The best order of 9 unequal parallel dipoles in a linear harmonic trap

9 classical particles move on the x axis: 5 of kind A (moment q = 2, trap energy x²), 1 of kind B (moment q = 4, trap energy 2x²) and 3 of kind C (moment q = 9, trap energy 4.5x²). A pair at distance r adds qq′/r³. Find the order in the ground state, and enclose its energy E₀.

Bounds, including the cost of other orders, are rounded outwards (lower ones down, upper ones up), and the closest rival's energy down and its slack up. Percentages come from the printed bounds.

Clusters first. Write each trap energy as kx²/2. The k total 41, so Lagrange's identity bounds the trap energy below by Σ_pairs kk′r²/82, and each pair can be minimized alone.
pair | number | energy | best r | minimum
AA | 10 | (2/41)r² + 4/r³ | 2.618 | 0.55726
AB | 5 | (4/41)r² + 8/r³ | 2.618 | 1.11452
AC | 15 | (9/41)r² + 18/r³ | 2.618 | 2.50766
BC | 3 | (18/41)r² + 36/r³ | 2.618 | 5.01533
CC | 3 | (81/82)r² + 81/r³ | 2.618 | 11.28449
So E₀ ≥ 97.65. The sum of a triple's three such pair energies has the minimum (certified as below) AAA 2.207 (×10), ABA 3.420 (×10), ACA 6.288 (×30), ACB 9.999 (×15), ACC 19.084 (×15), BCC 26.619 (×3), CCC 44.701 (×1). Each pair lies in 7 triples, and dividing the total by 7 gives E₀ ≥ 115.10. The 126 clusters of 4, divided by 21, give 134.13. The 126 clusters of 5, divided by 35, give 152.58.

In a fixed order each pair energy is convex in x′ − x, so it lies above its tangent at trial positions, a constant force 3qq′/r⁴. The particles then decouple. With G the net force on one from the others, minimizing kx²/2 − Gx gives E ≥ E_trial − Σ (kx − G)²/(2k) for that whole order. Take AAACCCBAA at −5.1, −4.02, −3.07, −1.79, −0.18, 1.41, 2.84, 3.96, 5.05. For each later particle, a row gives the distance, the pair energy and the force on that particle.
A₁ | 1.08, 3.175, 8.82 | 2.03, 0.478, 0.707 | 3.31, 0.496, 0.45 | 4.92, 0.151, 0.092 | 6.51, 0.065, 0.03 | 7.94, 0.016, 0.006 | 9.06, 0.005, 0.002 | 10.15, 0.004, 0.001
A₂ | 0.95, 4.665, 14.733 | 2.23, 1.623, 2.184 | 3.84, 0.318, 0.248 | 5.43, 0.112, 0.062 | 6.86, 0.025, 0.011 | 7.98, 0.008, 0.003 | 9.07, 0.005, 0.002
A₃ | 1.28, 8.583, 20.117 | 2.89, 0.746, 0.774 | 4.48, 0.2, 0.134 | 5.91, 0.039, 0.02 | 7.03, 0.012, 0.005 | 8.12, 0.007, 0.003
C₄ | 1.61, 19.409, 36.166 | 3.2, 2.472, 2.317 | 4.63, 0.363, 0.235 | 5.75, 0.095, 0.049 | 6.84, 0.056, 0.025
C₅ | 1.59, 20.151, 38.02 | 3.02, 1.307, 1.298 | 4.14, 0.254, 0.184 | 5.23, 0.126, 0.072
C₆ | 1.43, 12.311, 25.827 | 2.55, 1.086, 1.277 | 3.64, 0.373, 0.308
B₇ | 1.12, 5.694, 15.252 | 2.21, 0.741, 1.006
A₈ | 1.09, 3.089, 8.501
particle | G | kx | slack
A₁ | −10.108 | −10.2 | 0.0021
A₂ | −8.423 | −8.04 | 0.037
A₃ | −5.613 | −6.14 | 0.069
C₄ | −16.041 | −16.11 | 0.00026
C₅ | −2.294 | −1.62 | 0.025
C₆ | 13.151 | 12.69 | 0.012
B₇ | 11.139 | 11.36 | 0.0061
A₈ | 8.271 | 7.92 | 0.031
A₉ | 9.918 | 10.1 | 0.0083
The rows' pair energies sum to 4.39 + 6.756 + 9.587 + 22.395 + 21.838 + 13.77 + 6.435 + 3.089, and the trap adds 132.421. The minimum for AAACCCBAA is therefore in [220.49, 220.69].

trial for AAACCCBAA | lower | upper | gap/E₀
equal spacing 1.3 from −5.3, matched to the equilibrium | −153 | 241 | 179%
equilibrium rounded to 0.1 | 187 | 222 | 16%
equilibrium rounded to 0.01 | 220.49 | 220.69 | 0.091%
equilibrium rounded to 0.001 | 220.6780 | 220.6792 | 0.00054%
Measured from the final upper bound, the cluster bounds leave 56%, 48%, 39% and 31%.

The closest rival, AAACCCABA, taken at −5.11, −4.03, −3.08, −1.8, −0.2, 1.39, 2.62, 3.68, 4.95, has the unbalanced forces 0.111, −0.364, 0.537, −0.763, 0.58, 0.229, −0.049, −0.39, 0.178, so it can't go below its energy less its slack, 222.955 − 0.190 = 222.765. Certifying all 252 orders (up to reflection) at their equilibria, in interval arithmetic, took 0.7 s. The table has the lowest 14 and the highest two.
rank | order | spacings | E, at least
1 | AAACCCBAA | 1.08, 0.95, 1.28, 1.61, 1.59, 1.43, 1.12, 1.08 | 220.6791
2 | AAACCCABA | 1.08, 0.95, 1.28, 1.61, 1.59, 1.23, 1.06, 1.28 | 222.95
3 | AAABCCCAA | 1.06, 0.93, 1.03, 1.37, 1.58, 1.64, 1.39, 1.11 | 223.40
4 | AAAACCCBA | 1.06, 0.93, 0.88, 1.20, 1.59, 1.61, 1.51, 1.30 | 224.46
5 | AABACCCAA | 1.07, 1.10, 1.00, 1.18, 1.58, 1.63, 1.39, 1.11 | 224.75
6 | AAACCBCAA | 1.07, 0.95, 1.27, 1.60, 1.32, 1.35, 1.38, 1.10 | 225.47
7 | AABCCACAA | 1.08, 1.12, 1.42, 1.58, 1.15, 1.17, 1.37, 1.10 | 225.62
8 | AAACBCCAA | 1.07, 0.95, 1.27, 1.32, 1.31, 1.62, 1.38, 1.11 | 226.17
9 | AABCACCAA | 1.08, 1.12, 1.41, 1.14, 1.13, 1.62, 1.38, 1.11 | 226.84
10 | AAACCACBA | 1.07, 0.95, 1.27, 1.59, 1.14, 1.15, 1.50, 1.29 | 226.90
11 | AAACACCBA | 1.07, 0.95, 1.26, 1.15, 1.14, 1.60, 1.51, 1.30 | 227.08
12 | AAACCCAAB | 1.08, 0.95, 1.27, 1.60, 1.58, 1.21, 0.89, 1.11 | 227.39
13 | AAAACCCAB | 1.06, 0.93, 0.88, 1.20, 1.58, 1.61, 1.30, 1.15 | 227.93
14 | AACACCABA | 1.10, 1.37, 1.17, 1.15, 1.58, 1.22, 1.05, 1.27 | 227.93
251 | CABAAAACC | 1.16, 0.92, 0.87, 0.73, 0.72, 0.73, 1.06, 1.66 | 296.44
252 | CBAAAAACC | 1.34, 0.88, 0.73, 0.72, 0.72, 0.73, 1.06, 1.66 | 299.82
The first equilibrium's energy is at most 220.6792. So 220.6791 ≤ E₀ ≤ 220.6792, and the ground state is AAACCCBAA. Any inequivalent order costs at least 2.2 more, about 1.0% of E₀.